Two equal rooms joined by two doors

The hard box 0 < x < 12, 0 < y < 11 has a thin hard wall at x = 6, open for 0 < y < 4 and 7 < y < 9. Bound the lowest levels of the continuum −∇².

Bounds, including those on the lowest level's shift, are rounded outwards (lower ones down, upper ones up). Gaps and the shift come from the printed numbers.

Without the wall, the first levels are 265π²/17424 = 0.1501 and 157π²/4356 = 0.35572. With the doors shut, the first is 157π²/4356 = 0.35572. At energy E, the mode sin qy with q = mπ/11 has κ = √(q² − E), and with unit value at the wall and zero at both ends, its slope drops there by D = 2κ coth 6κ.

Weinstein's method lowers the levels by relaxing ψ = 0 on the wall to the single condition ∫gψ dy = 0. Take g = 12 on (4, 4.25), 4 on (4.25, 6.75), 8 on (6.75, 7), 6 on (9, 9.25) and 1 on (9.25, 11), so that G = ∫g sin qy dy = [12 cos(4q) − 8 cos(17q/4) + 4 cos(27q/4) − 8 cos(7q) + 6 cos(9q) − 5 cos(37q/4) − cos(11q)]/q. At E = 0.302:

m | κ | D | G | G²/D ≤
1 | 0.469503i | −2.7907 | 15.6009 | −87.21
2 | 0.1558 | 0.4252 | −1.413 | 4.70
3 | 0.65735 | 1.3157 | −7.5247 | 43.04
4 | 1.0015 | 2.003 | −3.493 | 6.10
5 | 1.318 | 2.636 | 5.500 | 11.48
6 | 1.623 | 3.246 | −0.353 | 0.04
7 | 1.922 | 3.844 | 2.296 | 1.38
8 | 2.2177 | 4.435 | 0.622 | 0.09
9 | 2.511 | 5.022 | −5.756 | 6.60
10 | 2.8026 | 5.605 | 0.232 | 0.01

The later terms add at most 11.70, for a total of at most −2.07. A negative total means that the constraint removes the one level below E, so λ₁ ≥ 0.302. From above, let ψ solve −∇²ψ = Eψ in each room. Across the doors it is piecewise linear, with 0 at the ends and 6 at 2, 5 at 3.5, 3 at 7.5, 3 at 8 and 3 at 8.5. Its transform is F = [11/3 sin(2q) + 28/3 sin(7q/2) − 10 sin(4q) − 6 sin(7q) + 6 sin(15q/2) + 6 sin(17q/2) − 6 sin(9q)]/q². At E = 0.31:

m | κ | D | F | F²D ≤
1 | 0.47795i | −3.402 | 12.4165 | −524.4
2 | 0.1275 | 0.3960 | 8.776 | 30.5
3 | 0.6512 | 1.3035 | 12.8426 | 215.0
4 | 0.9975 | 1.995 | 5.406 | 58.4
5 | 1.315 | 2.630 | −4.517 | 53.7
6 | 1.6206 | 3.241 | −0.125 | 0.1
7 | 1.920 | 3.840 | −2.449 | 23.1
8 | 2.216 | 4.432 | −0.795 | 2.9
9 | 2.5094 | 5.019 | 3.245 | 52.9
10 | 2.801 | 5.602 | −0.972 | 5.3

The later terms add at most 73.5, for a total of at most −9. This has the sign of ∫|∇ψ|² − Eψ², so λ₁ ≤ 0.31. With several functions of each kind the sums become matrices, whose negative eigenvalues count the levels. The first row below starts afresh, with a constant g on each piece of wall and a single hat function in each door, and later rows subdivide these, most finely near the wall's tips. Levels that the first row already fixes to within 0.05% are left out.

functions g, ψ | λ₁ | λ₃ | λ₅ | λ₁'s gap/shift | time
2, 2 | 0.294 to 0.321 | 0.431 to 0.518 | 0.818 to 0.869 | 53% | 0.1 s
10, 8 | 0.3035 to 0.3076 | 0.4939 to 0.5013 | 0.843 to 0.854 | 8.1% | 0.2 s
19, 16 | 0.30477 to 0.30571 | 0.4961 to 0.4979 | 0.8454 to 0.8476 | 1.9% | 0.3 s
38, 33 | 0.305147 to 0.305243 | 0.4968 to 0.4970 | 0.8461 to 0.8464 | 0.19% | 0.6 s

The shift of λ₁ from the shut room is 0.05047 to 0.05058, and the table divides by the first. This shift is also the splitting from the lowest odd state, since that ignores the doors.